Ground-state conditions on ⟨Z⟩ for the spin-1/2 XYZ model in a field on the triangular kagome lattice, J = (1, 0.2), η = 0.5, Δ = 0.2, h = 2

Spins 1/2 with Pauli matrices X, Y, Z sit on the infinite triangular kagome lattice (a kagome lattice with a small triangle set into each triangle). Its 2D cell has nine sites (A1 to A3, B1 to B6), and B5(0,−1) is B5 shifted by (0,−1) cells. Each cell's 18 bonds form two symmetry classes:
class 1, J₁ = 1: A1–B1, A1–B3, A1–B5(0,−1), A1–B6(0,−1), A2–B1, A2–B2, A2–B4, A2–B5, A3–B2, A3–B3, A3–B4(−1,0), A3–B6(−1,0) (making a connected net)
class 2, J₂ = 0.2: B1–B2, B1–B3, B2–B3, B4–B5, B4–B6, B5–B6 (making triangles)
H = Σ J (XᵢXⱼ + η YᵢYⱼ + Δ ZᵢZⱼ) − h Σ Zᵢ counts each bond once, with η = 0.5, Δ = 0.2 and h = 2. Bound m(B), the mean of ⟨Z⟩ over the B sites, from both sides, for every periodic state that has the least energy per site, e.

Bounds and ranges are rounded outwards (lower ends down, upper ends up). Widths and percentages come from the printed numbers.

Let x₁, x₂ be the means of ⟨XX⟩ over each class, y₁, y₂ those of ⟨YY⟩ over each class, z₁, z₂ those of ⟨ZZ⟩ over each class and m(A), m(B) those of ⟨Z⟩ over each letter's sites. Then e = (4/3)x₁ + (2/15)x₂ + (2/3)y₁ + (1/15)y₂ + (4/15)z₁ + (2/75)z₂ − (2/3)m(A) − (4/3)m(B). A ground state is stationary, ⟨[H, O]⟩ = 0 for any local O. It is also stable, ⟨P†[H, P]⟩ ≥ 0, as no local operator P can lower its energy (Bratteli–Kishimoto–Robinson). Both conditions are linear in the state, so they survive averaging over symmetries.

Call B1 site 0 and its neighbours A1, A2, B2, B3 sites 1 to 4. Then
  [H, X₀]/2i = −2Y₀ + 0.2 Y₀Z₁ + 0.2 Y₀Z₂ + 0.04 Y₀Z₃ + 0.04 Y₀Z₄ − 0.5 Z₀Y₁ − 0.5 Z₀Y₂ − 0.1 Z₀Y₃ − 0.1 Z₀Y₄
  [H, Y₀]/2i = 2X₀ − 0.2 X₀Z₁ − 0.2 X₀Z₂ − 0.04 X₀Z₃ − 0.04 X₀Z₄ + Z₀X₁ + Z₀X₂ + 0.2 Z₀X₃ + 0.2 Z₀X₄
For P = aX₀ + ibY₀, stability reads a²(2m(B) − 0.4 z₁ − 0.08 z₂ − y₁ − 0.2 y₂) + 2ab(−2 + 0.4 m(A) + 0.08 m(B)) + b²(2m(B) − 0.4 z₁ − 0.08 z₂ − 2x₁ − 0.4 x₂) ≥ 0 for all real a and b. In particular a = ±b gives 4.16 m(B) − 0.8 z₁ − 0.16 z₂ − y₁ − 0.2 y₂ − 2x₁ − 0.4 x₂ − 4 + 0.8 m(A) ≥ 0 and 3.84 m(B) − 0.8 z₁ − 0.16 z₂ − y₁ − 0.2 y₂ − 2x₁ − 0.4 x₂ + 4 − 0.8 m(A) ≥ 0.

Any state bounds e from above. These repeat a unit along the given cell vectors, perhaps with commuting or disjoint gates on top, so that interval arithmetic can evaluate them on the infinite lattice.
optimized unit | repeated by | e ≤
nine unentangled spins | (1,0) (0,1) | −1.9245
nine spins with 18 commuting gates exp(−iθSᶻSᶻ), one a bond, in local axes | (1,0) (0,1) | −1.9379
one 16-site and one 11-site cluster | (1,0) (1,−3) | −1.9374
one 16-site and one 11-site cluster joined by five 4-site gates | (1,0) (1,−3) | −1.9426

The matrix ⟨P†Q⟩ over any list of operators is positive semidefinite in every state. A ground state averaged over symmetries keeps its energy, so entries can be equated under translations and 12 point operations, and many vanish or coincide by spin symmetries and time reversal. Optimizing over the remaining entries, or moments, is a semidefinite program, whose dual certificate is verified in interval arithmetic. Lists are centred on A1 and B1, with 1 included, and reach is the sum of an operator's sites' distances from the centre, in bonds. This positivity uses X, Y, Z to reach 3 (57+54); H's own bond strings to reach 3 (42+39); other Pauli strings on bonds to reach 3 (84+78); products of spins two steps apart to reach 2 (90+72). Stability uses X, Y, Z to reach 2 (33+30); bond strings to reach 1 (36+36). The equations come from those short products O of two listed operators whose commutator needs no new moment. Each row minimizes and maximizes m(B), and also e where no trial energy is assumed.
row | constraints | moments | equations | m(B) | width, of the possible 2 | e | seconds for m(B)
1 | positivity, and e at most the unentangled state's | 1477 | 0 | 0.593 to 0.833 | 12% | ≥ −1.9490 | 3
2 | positivity, and e at most the best trial state's | 1477 | 0 | 0.656 to 0.780 | 6.2% | ≥ −1.9490 | 3
3 | positivity and stationarity, with no trial state | 1477 | 96 | −0.969 to 0.957 | 96% | −1.9485 to 2.3523 | 3
4 | row 3, and stability for P on one site | 1477 | 96 | 0.626 to 0.957 | 17% | −1.9485 to −1.7159 | 3
5 | row 3, and stability for sums of one-site operators | 1477 | 96 | 0.643 to 0.948 | 15% | −1.9485 to −1.7240 | 3
6 | row 5, with bond strings in those sums | 1477 | 96 | 0.672 to 0.932 | 13% | −1.9485 to −1.7518 | 4
7 | row 6 without stationarity | 1477 | 0 | 0.657 to 0.933 | 14% | −1.9490 to −1.7488 | 4
8 | row 6, and e at most the best trial state's | 1477 | 96 | 0.699 to 0.752 | 2.7% | ≥ −1.9485 | 6
9 | row 8 with longer lists | 3522 | 277 | 0.705 to 0.746 | 2.1% | ≥ −1.9472 | 44

Row 9 takes H's own bond strings to reach 4 (54+45); other Pauli strings on bonds to reach 4 (108+90); three-spin products to reach 2 (162+162) for positivity and X, Y, Z to reach 3 (57+54) for stability. The trial energy alone (row 2) leaves a window of 0.124, stability and stationarity alone (row 6) leave 0.26, and together (row 8) they leave 0.053. With no wavefunction at all, the conditions prove e ≤ −1.7518, which is weaker than even the unentangled state.

The rows' certificates aren't printed. Row 9 gives the best lower bound on e, and a trial state the best upper one. So −1.9472 ≤ e ≤ −1.9426, which is 0.0181 to 0.0227 below the unentangled state's −1.9245. Diagonalizing 9 sites with periods (1,0) (0,1) gives an uncertified −1.9489, which the lower bound rules out for the infinite lattice.
The result is 0.705 ≤ m(B) ≤ 0.746, from row 9. The unentangled state has 0.759, which is ruled out, and the best trial state has 0.725. Row 8 also bounds other symmetry-averaged means:
mean | proved range
x₁ | −0.609 to −0.552
x₂ | 0.394 to 0.452
y₁ | −0.178 to −0.076
XX on A1–B2 (2 steps apart) | −0.614 to −0.531
XX on A1–A2 (2 steps apart) | 0.735 to 0.827
XX on A1–B4 (3 steps apart) | −0.620 to −0.516

At other fields, row 6 needs no trial state to give:
h | m(B) | e | width of e's range, relative to its lower end
0.5 | −0.329 to 0.691 | −1.3452 to −0.6440 | 52%
1 | 0.386 to 0.744 | −1.4847 to −0.9962 | 33%
1.5 | 0.567 to 0.828 | −1.6843 to −1.3172 | 22%
2.5 | 0.828 to 0.968 | −2.2905 to −2.2516 | 1.7%
3 | 0.977 to 0.986 | −2.7450 to −2.7425 | 0.091%
4 | 0.993 to 0.995 | −3.7313 to −3.7311 | 0.0054%